Certified correlations of the spin-½ Heisenberg sawtooth chain with a field along x

Each cell n ∈ ℤ has spins aₙ and bₙ of length ½ (ħ = 1), and

H = Σₙ [aₙ·bₙ + bₙ·aₙ₊₁ + 0.75 aₙ·aₙ₊₁ − 1.5 (aˣₙ + bˣₙ)].

Bound the mean of O = aₙ·bₙ, averaged over n, in every ground state, and then other correlations.

Bounds are rounded outwards (lower ones down, upper ones up). Widths come from the printed bounds.

The spectrum of O runs from −0.75 to 0.25. A matrix-product state of bond dimension χ = 48 has energy at most U = −1.1748 per cell. A ground state of H is a trial state for H + tΣₙO, so if that operator's energy is at least L(t), then t⟨O⟩ ≥ L(t) − U.

For t = 0.5, that operator is the sum of the translates of

K = 0.83 a₁·b₁ + 0.67 a₂·b₂ + 0.85 b₁·a₂ + 0.15 b₂·a₃ + 0.52 a₁·a₂ + 0.23 a₂·a₃ − 0.49 aˣ₁ − 0.95 aˣ₂ − 0.06 aˣ₃ − 1.03 bˣ₁ − 0.47 bˣ₂.

The lowest of the 32 levels of K is −1.2981. So ⟨O⟩ ≥ (−1.299 + 1.1748)/0.5 ≥ −0.249.

For t = −0.5, take

K = 0.05 a₁·b₁ + 0.45 a₂·b₂ + 0.15 b₁·a₂ + 0.85 b₂·a₃ + 0.33 a₁·a₂ + 0.42 a₂·a₃ − 0.12 aˣ₁ − 0.69 aˣ₂ − 0.69 aˣ₃ − 0.04 bˣ₁ − 1.46 bˣ₂.

The lowest of the 32 levels of K is −1.21601. So ⟨O⟩ ≤ (−1.217 + 1.1748)/(−0.5) ≤ 0.085.

Averaged over translations, any state's density matrix on the consecutive sites a₁, b₁, a₂, b₂, a₃, b₃, a₄ (written a₁…a₄) has equal marginals on its first and last five spins. Minimizing the energy over all such matrices, at round values of t picked with hindsight from the optimization below, gives:

t | L(t) | ⟨O⟩
−1 | −1.249 | ≤ 0.075
−0.5 | −1.186 | ≤ 0.023
−0.2 | −1.1790 | ≤ 0.021
0.1 | −1.1941 | ≥ −0.193
0.2 | −1.2044 | ≥ −0.148
0.5 | −1.267 | ≥ −0.185

With t optimized for each side, and shown rounded, the interval closes as follows. Each row rests on separate certificates, which are not printed. Widths are fractions of the operator's spectral range.

best cluster tried of each length, by L(0) | L(0) | best t (lower, upper) | ⟨O⟩ | width | time
a₁b₁a₂ | −1.313 | 0.386, −2.03 | −0.410 to 0.210 | 62% | 0.04 s
a₁…b₂ | −1.313 | 0.645, −1.84 | −0.280 to 0.194 | 47% | 0.04 s
a₁…a₃ | −1.210 | 0.4619, −0.3941 | −0.234 to 0.064 | 30% | 0.07 s
a₁…b₃ | −1.198 | 0.43, −0.339 | −0.184 to 0.059 | 24% | 0.2 s
a₁…a₄ | −1.187 | 0.296, −0.317 | −0.142 to 0.013 | 16% | 0.8 s

Without any U, a₁…a₄ allows −0.75 to 0.25; with U = −0.979 (χ = 1), −0.508 to 0.233; with U = −1.172 (χ = 2), −0.151 to 0.021.

The same method bounds other means. The last two columns, from the density matrix that gives L(0) and from the trial state, are uncertified.

operator | spectral range | proved on a₁…a₄ | width | at L(0) | trial state
aₙ·bₙ | 1 | −0.142 to 0.013 | 16% | −0.062 | −0.105
aₙ·aₙ₊₁ | 1 | −0.465 to −0.214 | 25% | −0.368 | −0.287
aˣₙ | 1 | 0.019 to 0.142 | 12% | 0.080 | 0.088
bˣₙ | 1 | 0.370 to 0.485 | 12% | 0.443 | 0.412
aˣₙbˣₙ | 0.5 | −0.006 to 0.032 | 7.6% | 0.013 | 0.001
aᶻₙbᶻₙ | 0.5 | −0.079 to 0.004 | 17% | −0.038 | −0.053
aʸₙbʸₙ | 0.5 | −0.079 to 0.004 | 17% | −0.038 | −0.053
aˣₙaˣₙ₊₁ | 0.5 | −0.190 to −0.104 | 17% | −0.153 | −0.141
aᶻₙaᶻₙ₊₁ | 0.5 | −0.161 to −0.042 | 24% | −0.107 | −0.073

The signs of ⟨aₙ·bₙ⟩, ⟨aˣₙbˣₙ⟩, ⟨aᶻₙbᶻₙ⟩ and ⟨aʸₙbʸₙ⟩ stay open.